One qubit and one mode with tilted coupling

With Pauli matrices X, Y, Z and an untruncated oscillator a, in units of a's quantum,
H = Z + a†a + (0.5X + 0.25Z)(a + a†).
Bound the ground energy E from below, by sums of squares and by constraints on the ground state's moments.

Bounds are rounded outwards (lower ones down, upper ones up). Gaps and percentages come from the printed numbers, unless stated otherwise.

H is real. A Ritz state with up to 8 quanta gives E ≤ −1.16231639, which is S ≈ 0.162 below the uncoupled level at −1.000. Dropping the square A†A with A = 0.5X + 0.25Z + a leaves −0.3125 + Z, so E ≥ −1.3125, a gap of 0.93 S.

Any other squares A†A may be dropped too, if what remains acts on the qubit alone. Letting A combine a, a† and qubit operators of the same symmetry gives −1.1695, closing 95% of that gap. Further terms in A, the best pair first, with the runners-up in brackets:
Xa and Xa†: −1.16253, 99.9% closed (in their place, the pair with Za would reach about −1.16646 and that with iYa −1.16950).

Pruned and rounded, such a certificate is H = R + Σ Qᵢⱼvᵢ†vⱼ, with Q positive semidefinite and given by its lower triangle:
v = (X, iY, Z, a, a†),
Q = [0.585; −0.5, 0.466; 0.06, 0, 0.076; 0.358, −0.141, 0.262, 0.955; 0.142, −0.141, −0.012, 0, 0.045].
Expanding reproduces H's terms with oscillators, here up to adjoints:
Xa: 0.358 + 0.142 = 0.5
Za: 0.262 − 0.012 = 0.25
a†a: 0.955 + 0.045 = 1
iYa: 0.141 − 0.141 = 0
What remains is R = −1.172, so E ≥ −1.172. This short version closes 94% of the first gap.

Allowing every A that is linear in the oscillator is the same as minimizing ⟨H⟩ over moments of degree 2 with all ⟨A†A⟩ ≥ 0, and gives −1.16251. An eigenstate also has ⟨[H, O]⟩ = 0, which that optimum violates. For example, with shares from unrounded bounds:
[H, Za] = −0.25 − 0.5iY − Za − i(Ya² + Ya†a) has the mean 0.0032. Imposed alone, it closes 3.5% of what is left.
[H, iYa] = 0.25X − 0.5Z + 2Xa − iYa + 0.5(Xa² + Xa†a) − Za² − Za†a has the mean 0.0032. Imposed alone, it closes under 1% of what is left.
A ground state has ⟨O†[H, O]⟩ ≥ 0 as well, since O cannot lower its energy. One case limits the fourth moment:
O = a²: ⟨Xa†²a + 0.5Za†²a + 2a†²a²⟩ ≤ 0.

In the table O runs over the products whose commutator fits the degree, and ⟨Oᵢ†[H, Oⱼ]⟩ is a positive matrix.
constraints | moments | lower bound | gap/S | time
degree 2: squares | 13 | −1.16251 | 0.0012 | 7 ms
and [H, O] | 13 | −1.16244 | 7.6e-4 | 7 ms
and O†[H, O] | 13 | −1.16244 | 7.6e-4 | 10 ms
degree 4: squares alone | 32 | −1.16251 | 0.0012 | 20 ms
and O†[H, O] for O = a² | 32 | −1.1623203 | 2.4e-5 | 10 ms
and [H, O] | 32 | −1.1623192 | 1.7e-5 | 20 ms
and O†[H, O] | 32 | −1.16231641 | 1.2e-7 | 20 ms
Squares of degree 4 alone gain nothing, as their quartic terms cannot cancel. The solver's residuals are bounded with the ground state's ‖aᵏψ‖ ≤ 0.75ᵏ, which follows from taking those powers for O. Maximizing ⟨H⟩ under the last row's constraints gives E ≤ −1.1623163 with no trial state.

With ⟨H⟩ held below the Ritz bound, the sixth row encloses these moments of the equal mixture of ground states:
moment | first row's optimum (uncertified) | proved
⟨Z⟩ | −0.937 | [−0.9379, −0.9378]
⟨Xa⟩ | −0.215 | [−0.2139, −0.2138]
⟨Za⟩ | −0.293 | [−0.2926, −0.2925]
⟨a²⟩ | 0.181 | [0.1800, 0.1801]
⟨a†a⟩ | 0.136 | [0.1356, 0.1357]